Effective mass along ∇y from the ground state's density, in a base-centred monoclinic lattice with space group C2

In the infinite continuum, H = −∇² + (∇²√ρ)/√ρ has ground state √ρ, where

ρ = 1 + 0.6 C₁ + 0.15 C₂ + 0.25 C₃
C₁ = cos x cos y
C₂ = cos z
C₃ = sin 2y

The coordinates are the phases of the reciprocal basis vectors, in which ∇² = ∂x² + 0.5∂x∂z + 0.75∂y² + 2∂z². For small k along ∇y the lowest band is φ|k|². Bound φ = m/m*, which is also a mean-field condensate's superfluid fraction at this density.

Bounds are rounded outwards (lower ones down, upper ones up). Percentages come from the printed numbers.

For periodic u, the state √ρ exp(iκ(y + u)) has energy κ²J, where J = ⟨ρ|∇(y + u)|²⟩ is a mean over the cell. The best u is exact to order κ², so φ = min J/0.75. Subdividing the cell proves 0.11 ≤ ρ ≤ 1.89, so φ ≥ 0.11. By Cauchy–Schwarz, any conserved current also gives a lower bound. A uniform one gives φ ≥ 1/⟨1/ρ⟩ ≥ 0.81, and straight streamlines (Leggett) the mean of each line's harmonic mean, φ ≥ 0.84. At fixed y, ρ averages to 1 + 0.25 sin 2y, so the best u(y) gives the harmonic mean of that, φ ≤ 0.969.

Any u has a residual r = ∇·ρ∇(y + u), and correcting it would lower J by exactly ⟨r (−∇·ρ∇)⁻¹ r⟩. Replacing ρ there by its extremes puts the minimum between J − R/0.11 and J − R/1.89, where R = ⟨r (−∇²)⁻¹ r⟩. These ten waves are needed, with −∇²f = tf:

wave | t | mean square
f₁ = cos x sin y | 1.75 | 1/4
f₂ = cos 2y | 3 | 1/2
f₃ = cos x cos y | 1.75 | 1/4
f₄ = sin 2y | 3 | 1/2
f₅ = cos(x − z) sin y | 3.25 | 1/4
f₆ = cos(x + z) sin y | 4.25 | 1/4
f₇ = cos 2y cos z | 5 | 1/4
f₈ = cos 2x sin 2y | 7 | 1/4
f₉ = cos x cos 3y | 7.75 | 1/4
f₁₀ = sin 4y | 12 | 1/2

∇y·∇C₁ = −0.75 f₁, ∇y·∇C₂ = 0 and ∇y·∇C₃ = 1.5 f₂. So u = 0 has r = −0.45 f₁ + 0.375 f₂ and R = 0.45²×(1/4)/1.75 + 0.375²×(1/2)/3 ≈ 0.05237, giving 0.365 ≤ φ ≤ 0.964, which gains nothing from below. Next vary u in f₁ and f₂.

−∇·(C₁∇f₁) = (3/8) f₄ + (7/8) f₈
−∇·(C₂∇f₁) = (3/4) f₅ + f₆
−∇·(C₃∇f₁) = (1/8) f₃ − (13/8) f₉
−∇·(C₁∇f₂) = (3/4) f₃ + (9/4) f₉
−∇·(C₂∇f₂) = 3 f₇
−∇·(C₃∇f₂) = 3 f₁₀

With coefficients c₁ and c₂, J = 0.75 + 0.225 c₁ − 0.375 c₂ + 0.4375 c₁² + 1.5 c₂². Near its minimum, u = −0.26 f₁ + 0.12 f₂ has J ≈ 0.6977 and
r = 0.005 f₁ + 0.015 f₂ − 0.045875 f₃ + 0.0585 f₄ + 0.02925 f₅ + 0.039 f₆ − 0.054 f₇ + 0.1365 f₈ − 0.267625 f₉ − 0.09 f₁₀.
Then R ≈ 0.00453 (its largest parts being 51% from f₉, 15% from f₈ and 13% from f₄), so 0.875 ≤ φ ≤ 0.928. The best u has the symmetry of ∇y·∇ρ, and all such waves up to a cutoff give:

symmetrized waves in u | J/0.75 ≤ | φ ≥ | φ ≤ | width/(1 − φ) | time
5 with t ≤ 3 | 0.929 | 0.881 | 0.927 | 59% | 1 ms
13 with t ≤ 5 | 0.929 | 0.884 | 0.926 | 54% | 1 ms
30 with t ≤ 10 | 0.9237 | 0.9130 | 0.9231 | 13% | 1 ms
68 with t ≤ 18.25 | 0.9224 | 0.9195 | 0.9223 | 3.6% | 2 ms
154 with t ≤ 31 | 0.92194 | 0.92162 | 0.92192 | 0.38% | 3 ms
343 with t ≤ 53 | 0.921876 | 0.921837 | 0.921874 | 0.047% | 11 ms
528 with t ≤ 70.75 | 0.921870 | 0.921857 | 0.921870 | 0.017% | 18 ms

So 1.084751 ≤ m*/m ≤ 1.084767. Second order in ρ − 1 gives 1 − 0.05237/0.75, which is provably too high, by about 11% of 1 − φ. Along ∇x, φ lies in [0.9438, 0.9439], so that direction is lighter. Along ∇z, φ lies in [0.9860, 0.9861], so that direction is lighter.

Changing the modulation gives:

ρ | second order | certified φ
1 + 0.3 C₁ + 0.075 C₂ + 0.125 C₃ | 0.9825 | [0.9821, 0.9822]
1 + 0.15 C₂ + 0.25 C₃ | 0.9688 | [0.9680, 0.9681]
1 + 0.6 C₁ + 0.25 C₃ | 0.9302 | [0.9228, 0.9229]
1 + 0.6 C₁ + 0.15 C₂ | 0.9614 | [0.9592, 0.9593]